Density-matrix bounds for singlet nitroxyl (HNO) as the N–H bond stretches, (6e, 6o)

The model geometry, chosen for the singlet, is Cs, with these bond lengths in Å: N–O 1.19; N–H 1.07. Angle: H–N–O 109°. From there N–H is set to r = 0.9, 1.07, 1.3, 1.6, 1.8, 2.1 and 2.7 Å, the pieces moving rigidly. At each point H is the Coulomb Hamiltonian of 6 electrons in the 6 natural orbitals of a ¹A′ CASSCF/cc-pVDZ solution, with 5 inner orbitals (5 a′) kept full. This finite model is defined by its integrals in double precision, and its lower bounds say nothing about the continuum.

Orbitals at 1.07 Å (Cs labels; main atomic weights):
1 (a′): σ(N–O, N–H); N 2p 45%, O 2p 35%
2 (a′): σ(N–O, N–H); N 2p 49%, H 1s 28%
3 (a″): π(N–O); O 2p 57%, N 2p 43%
4 (a″): π*(N–O); N 2p 56%, O 2p 42%
5 (a′): σ*(N–O, N–H); H 1s 28%, N 2p 22%, N 2s 22%
6 (a′): σ*(N–O, N–H); N 2p 44%, H 1s 27%

E(r) is H's lowest singlet eigenvalue, in millihartree (mEh) from −129.797 hartree. The correlation energy will mean its depth below the restricted Hartree–Fock solution of H that is reached from Φ, the closed-shell determinant of these orbitals with most weight in that state. How do the lower bounds hold up along this path, and do MP2 or coupled cluster fall below them?

Energy bounds are rounded outwards (lower ones down, upper ones up), and MP2, CCSD and CCSD(T) energies towards E. The bounds' gaps, and the percentages that follow, come from the printed numbers.

⟨H⟩ is linear in the one- and two-electron density matrices (the moments), so its minimum under conditions that every state obeys is a lower bound, here certified in interval arithmetic. The minimizing moments are called the optimum. With annihilators a, occupations n = a†a and their total N, ⟨B†B⟩ ≥ 0 for any linear combination B of monomials aa (D), a†a† (Q) or a†a (G). For aaa (T1) or a†aa (T2), the three-electron terms cancel in ⟨B†B + BB†⟩ ≥ 0. The moments are spin-invariant, and obey the sum rules ⟨X(N − 6)⟩ = ⟨XS_z⟩ = 0 for X = 1 or a†a.

Full CI gives the trial state Ψ (¹A′), which is numerically exact, so the gaps below are the lower bounds' own slack.
r | natural occupations | weight of Φ | correlation energy | E ≤
0.9 Å | 1.99 1.97 1.91 0.09 0.03 0.01 | 0.94 | 116 | −98.942
1.07 Å | 1.98 1.97 1.91 0.09 0.03 0.02 | 0.93 | 122 | −122.204
1.3 Å | 1.97 1.94 1.91 0.09 0.06 0.03 | 0.92 | 133 | −104.746
1.6 Å | 1.97 1.91 1.84 0.16 0.09 0.03 | 0.87 | 154 | −73.777
1.8 Å | 1.97 1.91 1.72 0.28 0.09 0.03 | 0.81 | 172 | −59.830
2.1 Å | 1.97 1.91 1.54 0.46 0.09 0.03 | 0.73 | 202 | −47.668
2.7 Å | 1.97 1.92 1.25 0.75 0.08 0.03 | 0.59 | 259 | −39.410

Lower bounds, with each gap as a share of the correlation energy:
r | DQ | DQG | DQG+T1 | DQG+T1+T2
0.9 Å | −442 (296%) | −105.03 (5.2%) | −100.891 (1.7%) | −99.269 (0.28%)
1.07 Å | −503 (312%) | −128.74 (5.4%) | −124.34 (1.8%) | −122.577 (0.31%)
1.3 Å | −514 (308%) | −111.73 (5.3%) | −107.14 (1.8%) | −105.176 (0.32%)
1.6 Å | −460 (251%) | −80.55 (4.4%) | −76.18 (1.6%) | −74.193 (0.27%)
1.8 Å | −428 (214%) | −66.27 (3.7%) | −62.20 (1.4%) | −60.217 (0.23%)
2.1 Å | −402 (175%) | −53.79 (3.0%) | −49.98 (1.1%) | −48.020 (0.17%)
2.7 Å | −394 (137%) | −45.21 (2.2%) | −41.46 (0.79%) | −39.729 (0.12%)
mean seconds | 0.03 | 0.07 | 0.1 | 0.6

Next is the DQG optimum, uncertified. An eigenvalue is the least value of a condition's mean square over B with coefficients of norm 1 (– if above −10⁻⁵).
r | DQG gap | largest difference from Ψ's occupations | T1 eigenvalue | T2 eigenvalue | gap closed by T1
0.9 Å | 6.088 | 0.0084 | −0.0037 | −0.0054 | 68%
1.07 Å | 6.536 | 0.0090 | −0.0043 | −0.0067 | 67%
1.3 Å | 6.984 | 0.010 | −0.0064 | −0.010 | 66%
1.6 Å | 6.773 | 0.013 | −0.0096 | −0.016 | 65%
1.8 Å | 6.44 | 0.014 | −0.012 | −0.020 | 63%
2.1 Å | 6.122 | 0.015 | −0.013 | −0.023 | 62%
2.7 Å | 5.80 | 0.015 | −0.015 | −0.025 | 65%

At 1.07 Å, Ψ has the leading weights |222000⟩ 0.932, |220200⟩ 0.035, |112011⟩ 0.0064 (digits are occupations of that point's natural orbitals, in order). The DQG optimum violates T1, for example on orbitals 2 [σ(N–O, N–H)] and 5, 6 [σ*(N–O, N–H)]. Take B₁ = a₅↓a₅↑a₂↑ and B₂ = a₆↓a₆↑a₂↑ (braces are anticommutators).
rounded mean of | Ψ | DQG
{B₁†, B₁} = n₂↑n₅↑n₅↓ + (1−n₂↑)(1−n₅↑)(1−n₅↓) = 1 − n₂↑ − n₅↑ − n₅↓ + n₂↑n₅↑ + n₂↑n₅↓ + n₅↑n₅↓ | 0.0108 | 0.0118
{B₂†, B₂} = n₂↑n₆↑n₆↓ + (1−n₂↑)(1−n₆↑)(1−n₆↓) | 0.0034 | −0.0001
{B₁†, B₂} = [n₂↑ + (1−n₂↑)]a†₅↑a†₅↓a₆↓a₆↑ = a†₅↑a†₅↓a₆↓a₆↑ | 0.0043 | 0.0050
The last column's −0.0001 for B₂ is already impossible, and the cross term makes it worse. For B = B₁ − 2B₂, ⟨B†B + BB†⟩ = 0.0118 − 4×0.0001 − 4×0.0050 = −0.0086, against 0.0072 in Ψ. Alone, this 2×2 block gives E ≥ −128.66, closing 1.2% of the gap.

That optimum also violates T2, for example on orbitals 1 [σ(N–O, N–H)] and 5, 6 [σ*(N–O, N–H)]. Take B₁ = a†₅↓a₆↑a₁↑ and B₂ = a†₆↓a₅↑a₁↑.
rounded mean of | Ψ | DQG
{B₁†, B₁} = n₁↑(1−n₅↓)n₆↑ + (1−n₁↑)n₅↓(1−n₆↑) = n₅↓ − n₁↑n₅↓ + n₁↑n₆↑ − n₅↓n₆↑ | 0.0111 | 0.0139
{B₂†, B₂} = n₁↑n₅↑(1−n₆↓) + (1−n₁↑)(1−n₅↑)n₆↓ | 0.0038 | −0.0002
{B₁†, B₂} = −[n₁↑ + (1−n₁↑)]a†₆↑a†₆↓a₅↓a₅↑ = −a†₆↑a†₆↓a₅↓a₅↑ | −0.0043 | −0.0050
The last column's −0.0002 for B₂ is already impossible, and the cross term makes it worse. For B = B₁ + 2B₂, ⟨B†B + BB†⟩ = 0.0139 − 4×0.0002 − 4×0.0050 = −0.0069, against 0.0091 in Ψ. Alone, this 2×2 block gives E ≥ −128.66, closing 1.2% of the gap.

At 1.3 Å, where the DQG gap is largest in mEh, Ψ has the leading weights |222000⟩ 0.916, |220200⟩ 0.034, |202020⟩ 0.026. The DQG optimum violates T1, for example on orbitals 2 [σ(N–H)], 3 [π(N–O)], 4 [π*(N–O)] and 5 [σ*(N–H)]. Take B₁ = a₅↓a₅↑a₃↑ and B₂ = a₅↑a₄↓a₂↑.
rounded mean of | Ψ | DQG
{B₁†, B₁} = n₃↑n₅↑n₅↓ + (1−n₃↑)(1−n₅↑)(1−n₅↓) = 1 − n₃↑ − n₅↑ − n₅↓ + n₃↑n₅↑ + n₃↑n₅↓ + n₅↑n₅↓ | 0.0675 | 0.0701
{B₂†, B₂} = n₂↑n₄↓n₅↑ + (1−n₂↑)(1−n₄↓)(1−n₅↑) | 0.0013 | 0.0003
{B₁†, B₂} = −[n₅↑ + (1−n₅↑)]a†₃↑a†₅↓a₄↓a₂↑ = −a†₃↑a†₅↓a₄↓a₂↑ | −0.0072 | −0.0158
In the last column the cross term's size exceeds the Cauchy–Schwarz limit √(0.0701×0.0003) = 0.0046. For B = B₁ + 3B₂, ⟨B†B + BB†⟩ = 0.0701 + 9×0.0003 − 6×0.0158 = −0.0220, against 0.0360 in Ψ. Alone, this 2×2 block gives E ≥ −111.33, closing 5.7% of the gap.

That optimum also violates T2, for example on orbitals 2 [σ(N–H)], 3 [π(N–O)], 4 [π*(N–O)] and 5 [σ*(N–H)]. Take B₁ = a†₂↓a₅↓a₃↑ and B₂ = a†₂↓a₄↓a₂↑.
rounded mean of | Ψ | DQG
{B₁†, B₁} = (1−n₂↓)n₃↑n₅↓ + n₂↓(1−n₃↑)(1−n₅↓) = n₂↓ − n₂↓n₃↑ − n₂↓n₅↓ + n₃↑n₅↓ | 0.0682 | 0.0690
{B₂†, B₂} = n₂↑(1−n₂↓)n₄↓ + (1−n₂↑)n₂↓(1−n₄↓) | 0.0017 | −0.0003
{B₁†, B₂} = [(1−n₂↓) + n₂↓]a†₃↑a†₅↓a₄↓a₂↑ = a†₃↑a†₅↓a₄↓a₂↑ | 0.0072 | 0.0158
The last column's −0.0003 for B₂ is already impossible, and the cross term makes it worse. For B = B₁ − 3B₂, ⟨B†B + BB†⟩ = 0.0690 − 9×0.0003 − 6×0.0158 = −0.0285, against 0.0403 in Ψ. Alone, this 2×2 block gives E ≥ −111.45, closing 4.0% of the gap.

At 2.7 Å, Ψ has the leading weights |222000⟩ 0.588, |220200⟩ 0.356, |202020⟩ 0.021. The DQG optimum violates T2, for example on orbitals 2 [π(N–O)], 3 [σ(N–H)], 4 [σ*(N–H)] and 5 [π*(N–O)]. Take B₁ = a†₃↓a₂↓a₂↑ and B₂ = a†₄↑a₅↑a₂↑.
rounded mean of | Ψ | DQG
{B₁†, B₁} = n₂↑n₂↓(1−n₃↓) + (1−n₂↑)(1−n₂↓)n₃↓ = n₃↓ + n₂↑n₂↓ − n₂↑n₃↓ − n₂↓n₃↓ | 0.380 | 0.381
{B₂†, B₂} = n₂↑(1−n₄↑)n₅↑ + (1−n₂↑)n₄↑(1−n₅↑) | 0.002 | −0.001
{B₁†, B₂} = [n₂↑ + (1−n₂↑)]a†₂↓a†₄↑a₅↑a₃↓ = a†₂↓a†₄↑a₅↑a₃↓ | −0.019 | −0.055
The last column's −0.001 for B₂ is already impossible, and the cross term makes it worse. For B = B₁ + 5B₂, ⟨B†B + BB†⟩ = 0.381 − 25×0.001 − 10×0.055 = −0.194, against 0.240 in Ψ. Alone, this 2×2 block, the better of two tried, gives E ≥ −45.08, closing 2.2% of the gap.

MP2, CCSD (iterated from the CISD amplitudes) and CCSD(T) are floating-point values for the same H, on the restricted Hartree–Fock solution that Φ relaxes to.
r | HOMO–LUMO gap (hartree) | MP2 | CCSD | CCSD(T)
0.9 Å | 0.79 | −81.2 | −98.02 | −98.29
1.07 Å | 0.80 | −102.2 | −121.22 | −121.53
1.3 Å | 0.77 | −79.4 | −103.69 | −104.07
1.6 Å | 0.60 | −34.6 | −72.82 | −73.23
1.8 Å | 0.47 | −9.1 | −58.98 | −59.43
2.1 Å | 0.36 | 19.8 | −46.96 | −47.46
2.7 Å | 0.25 | 45.9 | −38.87 | −39.280
All the values shown lie above the upper bounds, and so above E.

One point's lower bound and another's upper bound enclose E(2.7 Å) − E(1.07 Å), which the trial energies put at 82.794.
conditions | at least | at most | width over that
DQG | −45.21 − (−122.204) = 76.994 | −39.410 − (−128.74) = 89.33 | 15%
DQG+T1 | −41.46 − (−122.204) = 80.744 | −39.410 − (−124.34) = 84.93 | 5.1%
DQG+T1+T2 | −39.729 − (−122.204) = 82.475 | −39.410 − (−122.577) = 83.167 | 0.84%
DQG proves that 1.07 Å is the lowest of these points in this orbital space, whereas DQ cannot rule out 0.9 Å, 1.3 Å, 1.6 Å, 1.8 Å, 2.1 Å or 2.7 Å.